Three protons and five neutrons in the 0d5/2 shell with a schematic force: bounds on the lowest I = 3, T = 1 level

Three protons and five neutrons occupy one j = 5/2 orbit, a finite basis of 12 states. In MeV,
H = 2 n₁ − 2 n₄,
where n_J counts the pairs of angular momentum J = 0, …, 5 (isospin 1 for even J, 0 for odd). Bound E, the lowest of the three levels with total spin I = 3 and isospin T = 1.

Bounds are rounded outwards (lower ones down, upper ones up). Gaps and percentages come from the printed numbers.

⟨H⟩ depends only on the mean n_J ≥ 0, so minimizing it under any conditions that every state obeys bounds E from below. There are 8·7/2 = 28 pairs, so E ≥ 28·(−2) = −56. Written as a sum over pairs, T² fixes Y = n₀ + n₂ + n₄ at T(T + 1)/2 + 3·8·6/8 = 19. Likewise I² fixes X = 2 n₁ + 6 n₂ + 12 n₃ + 20 n₄ + 30 n₅ at I(I + 1) + 8·6·j(j + 1) = 12 + 420 = 432. These sum rules give −32.40, at n₀ = 14/5, n₃ = 9 and n₄ = 81/5.

The square of the rank-k multipole operator (k = 2, …, 5) can't be negative. Recoupled into pairs, it is G_k = 8 + 2 Σ R_k(J) n_J ≥ 0, with R_k(J) = −6(−1)^J{5/2 5/2 J; 5/2 5/2 k} (a 6j symbol). The isovector one (k ≥ 1) is G′_k = 24 + 2 (Σ_(J even) − 3 Σ_(J odd)) R_k(J) n_J ≥ 0. The four holes form pairs too. In a channel of w = 2J + 1 (singlet) or 3(2J + 1) (triplet) states, reordering the operators counts h_J = n_J + w(1 − 2·8/12) ≥ 0 of them, so n₀ ≥ 1, n₁ ≥ 1, n₂ ≥ 5, n₃ ≥ 7/3, n₄ ≥ 9 and n₅ ≥ 11/3. The SO(5) quasi-spin Casimir gives n₀ = [(8 − v)(10 − v)/4 + t(t + 1) − 2]/6 at seniority v and reduced isospin t. State counting allows (v, t) = (2, 0) and (4, 1), with n₀ = 5/3 and 1, so n₀ ≤ 5/3.

Of these 16 inequalities the minimum violates eight. Each step imposes the violated one that raises the bound most. Only the closest runners-up are named.
1. Imposing n₅ ≥ 11/3 gives E ≥ −25.80, at n₀ = 61/10, n₃ = 16/3, n₄ = 129/10 and n₅ = 11/3. In its place, n₂ ≥ 5 would give −28.00, G₂ (which was −10) would give −28.14 and G′₃ (which was −17) would give −28.87.
2. Imposing n₀ ≤ 5/3 gives E ≥ −22.00, at n₀ = 5/3, n₂ = 19/3, n₃ = 16/3, n₄ = 11 and n₅ = 11/3. In its place, G′₃ (which was −15) would give −22.71, n₂ ≥ 5 would give −22.80 and G₃ (which was −11) would give −23.17.
3. Imposing n₁ ≥ 1 gives E ≥ −21.43, at n₀ = 5/3, n₁ = 1, n₂ = 118/21, n₃ = 13/3, n₄ = 82/7 and n₅ = 11/3. In its place, G₂ (which was −0.20) would give −21.92.
Now all 16 hold. The linear program's multipliers give a certificate, in which no term after the first is negative in this sector. Using Σ n_J = 28,
H = −150/7 + (18/7) h₅ + (6/7) (5/3 − n₀) + (4/7) h₁ − (6/7) (Y − 19) − (1/7) (X − 432) ≥ −150/7.
Leaving out one group at a time, the linear program falls to −22.58 without the hole pairs and to −21.80 without seniority, and can spare the G′_k, the even-rank G_k or the odd-rank G_k.

Trial states in this sector bound E from above. One of greatest G₂, with n_J ≈ 1.48, 1.41, 6.94, 2.88, 10.58, 4.71, gives E ≤ −18.34. The best I = 3, T = 1 vector in 10 determinants (20 ms), with n_J ≈ 1.15, 1.71, 5.91, 3.58, 11.93, 3.72, gives E ≤ −20.45. The best vector's excess of 0.98 MeV over −21.43 comes from the certificate's terms (multiplier times value in the unrounded state), led by (6/7)·0.512 for (5/3 − n₀) (45%), (4/7)·0.706 for h₁ (41%) and (18/7)·0.0509 for h₅ (13%). The other 1% is rounding.

For O of the form a†a†a† (T1) or a†a†a (T2), the three-body terms of O†O + OO† ≥ 0 cancel, which leaves 25 matrix conditions on the n_J, of size ≤ 6. Step 3 violates two, above all T2 at rank 3/2 and isospin 1/2. With all 25, a minimum (uncertified) has n_J ≈ 1.63, 1.11, 5.58, 4.22, 11.78, 3.67.
conditions | E ≥ | gap | time
sum rules | −32.40 | 299% | <1 ms
linear program | −21.43 | 25% | 1 ms
+ T1 | −21.43 | 25% | 10 ms
+ T2 | −21.34 | 22% | 30 ms
Gaps to the upper bound are shares of the 4 MeV spread of the pair energies. So −21.34 ≤ E ≤ −20.45 MeV, with the lower bound from the T2 row, whose own certificate isn't printed.

Nearby spins have these numbers of levels, two lower bounds and upper bound.
I | levels | linear program | + T1, T2 | E ≤
1 | 2 | −20.00 | −20.00 | −19.54
2 | 2 | −20.86 | −20.86 | −20.16
3 | 3 | −21.43 | −21.34 | −20.45
4 | 2 | −22.60 | −21.73 | −20.19
5 | 2 | −23.16 | −22.15 | −21.71
6 | 1 | −23.36 | −22.60 | −21.71
7 | 1 | −24.00 | −23.14 | −22.71
The lowest T = 1 level lies at or below −22.71. Run on all 7 possible spins, the linear program leaves I = 5, 6 or 7 for it, the least bound among the rest being −22.60 at I = 4. Adding T1 and T2 proves that I = 7, the least bound among the rest being −22.60 at I = 6.